Barta's rule for the spin-1/2 XXZ model on a square pyramid

The bonds ⟨ij⟩ are 1–2, 1–4, 1–5, 2–3, 2–5, 3–4, 3–5, 4–5. H = Σ J [SᵢˣSⱼˣ + SᵢʸSⱼʸ + Δ SᵢᶻSⱼᶻ], in the sector whose total Sᶻ is N below its maximum. Does Barta's rule, that E₀ ≥ min Hψ/ψ for positive ψ, apply to the lowest level E₀ of the sector named? Enclose that level.
  (a) N = 2; J = 4; Δ = 0; even under the site swap (1 2)(3 4) and even under the site swap (1 3)(2 4)
  (b) N = 2; J = 4; Δ = −1/2; even under the site swap (1 2)(3 4) and even under the site swap (1 3)(2 4)
  (c) N = 2; J = 8 on 1–2, 1–4, 2–3, 3–4 and 4 elsewhere; Δ = 2; even under the site swap (1 2)(3 4) and even under the site swap (1 3)(2 4)

Bounds are rounded outwards (lower ones down, upper ones up). Percentages come from the rounded numbers as printed.

(a) The amplitudes (with their weights) are ψ₁ on ↓↓↑↑↑ (2), ψ₂ on ↓↑↓↑↑ (2), ψ₃ on ↓↑↑↓↑ (2), ψ₄ on ↓↑↑↑↓ (4). The weight w counts the configurations that share an amplitude, up to a sign. H is symmetric for the squared norm Σ wψ², and ⟨H⟩ = Σ wψ(Hψ)/Σ wψ². Now
  (Hψ)₁ = 4ψ₂ + 4ψ₄
  (Hψ)₂ = 4ψ₁ + 4ψ₃ + 4ψ₄
  (Hψ)₃ = 4ψ₂ + 4ψ₄
  (Hψ)₄ = 2ψ₁ + 2ψ₂ + 2ψ₃ + 4ψ₄
The rule needs every off-diagonal element of H to be negative or zero. Around ψ₂ → ψ₁ → ψ₄ → ψ₂ the elements are 4, 4, 2. An odd number are positive, and changing the signs of amplitudes keeps the elements' product. So they cannot all be made negative, and the rule does not apply.

For an upper bound, ψ = (−7, 9, −7, 1) has Hψ = (40, −52, 40, −6) and ⟨H⟩ = (−560 − 936 − 560 − 24)/(98 + 162 + 98 + 4) = −1040/181 ≤ −5.7458. Yet (2, 3, 2, 3) goes to (24, 28, 24, 26), from which the rule would give the false E₀ ≥ 26/3.

Making every off-diagonal element negative can only lower E₀, as replacing ψ by |ψ| shows, and then the rule holds. That matrix maps (3, 4, 3, 2) to (−24, −32, −24, −12), so E₀ ≥ −8. Completing squares keeps the signs:
  ⟨ψ|H + 29/5|ψ⟩ = (2/145)(29ψ₁ + 20ψ₂ + 20ψ₄)² + (2/145)(20ψ₂ + 29ψ₃ + 20ψ₄)² + (2/5945)(41ψ₂ − 220ψ₄)² + (2436/205)ψ₄² ≥ 0,
so E₀ ≥ −29/5.

Hence −5.8 ≤ E₀ ≤ −5.7458, a gap of 0.94% of the trial energy's depth below the best unsymmetrized configuration (at 0). Numerically (uncertified) E₀ ≈ −5.7460, so the lower bound has over 99% of the slack.

(b) Now
  (Hψ)₁ = 4ψ₂ + 4ψ₄
  (Hψ)₂ = 4ψ₁ + 2ψ₂ + 4ψ₃ + 4ψ₄
  (Hψ)₃ = 4ψ₂ + 4ψ₄
  (Hψ)₄ = 2ψ₁ + 2ψ₂ + 2ψ₃ + 5ψ₄
Around ψ₂ → ψ₁ → ψ₄ → ψ₂ the elements are 4, 4, 2, so again the rule does not apply.

For an upper bound, ψ = (−5, 5, −5, 1) has Hψ = (24, −26, 24, −5) and ⟨H⟩ = (−240 − 260 − 240 − 20)/(50 + 50 + 50 + 4) = −380/77 ≤ −4.9350. Yet (2, 3, 2, 2) goes to (20, 30, 20, 24), from which the rule would give the false E₀ ≥ 10.

With its off-diagonal elements made negative, H maps (7, 8, 7, 4) to (−48, −56, −48, −24), so E₀ ≥ −7. Better,
  ⟨ψ|H + 5|ψ⟩ = (2/5)(5ψ₁ + 4ψ₂ + 4ψ₄)² + (2/5)(4ψ₂ + 5ψ₃ + 4ψ₄)² + (6/5)(ψ₂ − 4ψ₄)² + 8ψ₄² ≥ 0,
so E₀ ≥ −5.

Hence −5 ≤ E₀ ≤ −4.9350, a gap of 1.3% of the trial energy's depth below the best unsymmetrized configuration (at 0). Numerically E₀ ≈ −4.9386, so the lower bound has 94% of the slack.

(c) Now
  (Hψ)₁ = 8ψ₂ + 4ψ₄
  (Hψ)₂ = 8ψ₁ − 16ψ₂ + 8ψ₃ + 4ψ₄
  (Hψ)₃ = 8ψ₂ + 4ψ₄
  (Hψ)₄ = 2ψ₁ + 2ψ₂ + 2ψ₃ + 4ψ₄
Around ψ₂ → ψ₁ → ψ₄ → ψ₂ the elements are 8, 4, 2, so again the rule does not apply.

For an upper bound, ψ = (−3, 8, −3, 0) has Hψ = (64, −176, 64, 4) and ⟨H⟩ = (−384 − 2816 − 384)/(18 + 128 + 18) = −896/41 ≤ −21.8536. Yet (3, 2, 3, 3) goes to (28, 28, 28, 28), from which the rule would give the false E₀ ≥ 28/3.

With its off-diagonal elements made negative, H maps (2, 5, 2, 1) to (−44, −116, −44, −14), so E₀ ≥ −116/5 = −23.2. Better,
  ⟨ψ|H + 22|ψ⟩ = (4/11)(11ψ₁ + 4ψ₂ + 2ψ₄)² + (4/11)(4ψ₂ + 11ψ₃ + 2ψ₄)² + (4/11)(ψ₂ + 6ψ₄)² + 88ψ₄² ≥ 0,
so E₀ ≥ −22.

Hence −22 ≤ E₀ ≤ −21.8536, a gap of 2.5% of the trial energy's depth below the best unsymmetrized configuration (at −16). Numerically E₀ ≈ −21.8745, so the lower bound has 86% of the slack.